Delsarte–Yudin bounds for 60 particles on the sphere S⁵ with the flat-topped repulsion exp(−r³)

N = 60 classical particles lie on the unit sphere in ℝ⁶, and r is the chord between two. The energy E sums exp(−r³) over all 1770 pairs, and E₀ is its minimum. Particles may coincide.

Bounds are rounded outwards (lower ones down, upper ones up). Gaps and the slack on the trial come from the printed bounds, and shares of the slack are rounded so that they add up.

Write exp(−r³) as f(t), with t = x·y = 1 − r²/2. The zonal polynomials of S⁵ are P₁ = t, P₂ = (6t² − 1)/5, P₃ = (8t³ − 3t)/5, P₄ = (80t⁴ − 48t² + 3)/35, P₅ = (24t⁵ − 20t³ + 3t)/7, … By the addition theorem, each structure factor S_k = 1 + (1/30) Σ_pairs P_k(t) is a sum of squares. For h = Σ c_k P_k,
E = 1800 c₀ − 30 h(1) + Σ_pairs (f − h) + 30 Σ_(k≥1) c_k S_k,
so E₀ ≥ 1800 c₀ − 30 h(1) if h ≤ f and c₁, c₂, … ≥ 0. Numerically f = 0.144 + 0.398 P₁ + 0.428 P₂ + 0.200 P₃ − 0.0159 P₄ − 0.0775 P₅ − 0.0492 P₆ + … The negative P₄ term rules out h = f.

Linear programs find h, and interval arithmetic proves h ≤ f. The dual optimum (uncertified) gives a particle w partners at each contact point t, and its first negative S_k shows the least degree worth trying next.
degree | t (w) with w ≥ 0.01 | f(t) | lower bound | next S_k ≤ −0.002 (k ≤ 14) | seconds
1 | −0.017 (59) | 0.055 | 97 | S₂ = −11 | 0.05
2 | −1 (8), 0.138 (51) | 0.0003, 0.104 | 159.0 | S₃ = −11 | 0.08
3 | −0.685 (12.1), 0.101 (44), 1 (2.9) | 0.002, 0.09, 1 | 204.99 | – | 0.07

The best of 300 descents puts the particles on 20 sites, to within r = 0.02: 20 sites holding 3. Pairs of sites lie at t = −0.656 (×20), −0.508 (×40), 0.164 (×80), 0.180 (×40), 0.312 (×10). Its S_k start 0, 0.0061, 0, 2.8, 6.4, 2.7. Its verified energy gives 204.99 ≤ E₀ ≤ 207.21. Random positions average 254.63, so the correlation energy (the amount that the upper bound saves) is 47.42. Relative to the correlation energy, the gap is 232% at degree 1, 102% at 2 and 4.7% at 3.

A short certificate is exactly
h = 0.13049 + 0.3566 P₁ + 0.3618 P₂ + 0.1511 P₃,
with h ≤ f proved on 20 subintervals. It has h(1) = 0.99999 against f(1) = 1, so E₀ ≥ 204.88. Its slack on the trial is 2.33. From unrounded values, S₂ supplies 2.8% of that. The table shares out the rest, assigning the trial's pairs to the nearest local minimum of f − h.
t | P₁, P₂, P₃ | f | h | pairs | share of slack
−0.684 | −0.684, 0.361, −0.102 | 0.00207 | 0.00198 | 540 | 31.2%
0.101 | 0.101, −0.188, −0.059 | 0.08973 | 0.08967 | 1170 | 66.0%
1 | 1, 1, 1 | 1.00000 | 0.99999 | 60 | under 0.1%

The same h gives E₀ ≥ 0.065245N² − 0.499995N for every N.
N | lower | trial's sites × occupancy | upper
58 | 190.48 | 1×4 + 16×3 + 3×2 | 193.36
59 | 197.61 | 19×3 + 1×2 | 200.07
60 | 204.88 | 20×3 | 207.21
61 | 212.27 | 2×4 + 17×3 + 1×2 | 215.33
62 | 219.80 | 2×4 + 18×3 | 222.70

Must particles come close? If all pairs have r ≥ r₀, h ≤ f is only needed there, and degree 14 gives E ≥ 205.18 for r₀ = 0.05, E ≥ 205.70 for r₀ = 0.1 and E ≥ 207.50 for r₀ = 0.2. The last exceeds the upper bound, so every ground state has a pair with r < 0.2.